⁴³Ca in the f7/2–p3/2–p1/2–f5/2 shell model with a Gaussian force, spin 5/2

⁴³Ca is modelled as three neutrons outside an inert ⁴⁰Ca core, in the finite basis of the orbits 0f7/2, 1p3/2, 1p1/2 and 0f5/2 at ε = 0, 2.1, 4 and 6.5 MeV. They interact only through the force v exp(−r₁₂²/(0.6 b)²), for oscillator orbitals of length b, with v = −48 MeV in spin singlets and 0 MeV in triplets. Bound E, the lowest of the 28 levels with spin I = 5/2.

Bounds are rounded outwards (lower ones down, upper ones up). Gaps come from the printed numbers, and each set of other percentages is rounded to sum to 100%, counting any unlisted rest.

Some diagonal elements of the interaction V, in MeV:
f7/2–f7/2, J = 0, 2, 4, 6: −1.41, −0.40, −0.21, −0.13
f7/2–p3/2, J = 2…5: −0.58, −0.03, −0.20, 0
f7/2–p1/2, J = 3, 4: −0.01, −0.28
p3/2–p3/2, J = 0, 2: −1.04, −0.28
p3/2–p1/2, J = 1, 2: 0, −0.55
p1/2–p1/2, J = 0: −0.52
Between J = 0 pairs in f7/2, p3/2, p1/2, f5/2, V ≈ [−1.41, −0.52, −0.37, −1.22; −0.52, −1.04, −0.74, −0.45; −0.37, −0.74, −0.52, −0.32; −1.22, −0.45, −0.32, −1.05].

Average over all determinants of (f7/2)³. Pair counts times means of the unrounded V are 3·(−0.249) for f7/2–f7/2. With Σε = 0, this centroid, taken without regard to spin, is −0.75.

H is the sum over 3 pairs of V + (ε₁ + ε₂)/2, whose lowest eigenvalues are at least −1.803 (J = 0), −0.581 (J = 2), −0.275 (J = 4) and −0.168 (J = 6). So E ≥ 3·(−1.803) ≥ −5.41. By Sasaki's bound one pair state holds at most (3 − 1)/2 = one pair, so filling the multiplets gives E ≥ 1·(−1.803) + 2·(−0.581) ≥ −2.97.

Minimizing ⟨H⟩ over two-body density matrices that obey necessary conditions gives a lower bound. Coupled to good angular momentum, the matrix has 94 entries, with ⟨I²⟩ = 35/4 (which fixes the spin only on average). D, Q and G require ⟨O†O⟩ ≥ 0 for O = aa, a†a† and a†a, and T1 and T2 require ⟨O†O + OO†⟩ ≥ 0 for a†a†a† and a†a†a, in blocks labelled by the rank of O. Where a row's optimum clearly violates a block not yet imposed, one is named.
conditions | blocks, largest size | E ≥ | gap | violated eigenvalue | time
D | 7, 8 | −3.32 | 77% | G(3): −0.19 | 30 ms
DQ | 14, 8 | −3.32 | 77% | G(3): −0.19 | 50 ms
DG | 15, 13 | −2.32 | 43% | T2(3/2): −0.040 | 80 ms
DQG | 22, 13 | −2.32 | 43% | T2(3/2): −0.040 | 0.1 s
+T1 | 31, 28 | −2.32 | 43% | T2(3/2): −0.040 | 0.3 s
+T2 | 41, 89 | −2.25 | 41% | – | 2 s
From above, diagonalization (108 states, 20 ms) gives −1.04. So −2.25 ≤ E ≤ −1.04 MeV, with the lower bound from the +T2 row, whose own certificate isn't printed. Gaps to that upper bound are shares of 2.97 MeV, the depth of V's lowest eigenvalue.

In the trial state, the DQG certificate's squares make up its gap of 1.28 MeV (G 97%, D 3%). Of its 8 G blocks, these matter most. Listed, from unrounded values, are the lowest eigenvalue at the DQ optimum, the MeV lost if the block is dropped, its squares' value in the trial state, and the main transitions in its leading square.
block | eigenvalue | loss | value | transitions
(3) | −0.19 | 0.26 | 0.49 | 34% f5/2→f5/2, 19% f5/2→f7/2, 10% f7/2→f7/2
(5) | −0.07 | 0.089 | 0.66 | 59% f5/2→f7/2, 15% f5/2→f5/2, 14% f7/2→f7/2
(1) | −0.03 | 0.072 | 0.07 | 63% f5/2→f7/2, 16% f5/2→p3/2, 6% p3/2→f5/2

The orbits' occupations (uncertified), and the number of pairs in the fullest J = 0 state:
optimum | f7/2 | p3/2 | p1/2 | f5/2 | pairs
DQ | 2.77 | 0.13 | 0.03 | 0.07 | 1.73
DQG | 2.92 | 0.04 | 0.01 | 0.03 | 1.21
+T1 | 2.92 | 0.04 | 0.01 | 0.03 | 1.21
+T2 | 2.92 | 0.04 | 0.01 | 0.02 | 1.14
diagonalization | 2.94 | 0.05 | 0.004 | 0.01 | <0.001

The lowest level of each of these spins, with the same H, has these two lower bounds and upper bound:
I | DQG | +T2 | E ≤
1/2 | −2.48 | −2.46 | 1.43
3/2 | −2.42 | −2.38 | −0.86
5/2 | −2.32 | −2.25 | −1.04
7/2 | −2.18 | −2.04 | −1.70
9/2 | −1.98 | −1.78 | −0.68
11/2 | −1.68 | −1.44 | −0.74
13/2 | −1.30 | −1.04 | 1.66
These figures can't order I = 1/2, 3/2, 5/2 or 9/2 against I = 7/2. Above the I = 7/2 level, I = 11/2 lies at 0.26 to 1.30 and I = 13/2 lies at 0.66 to 3.70 MeV.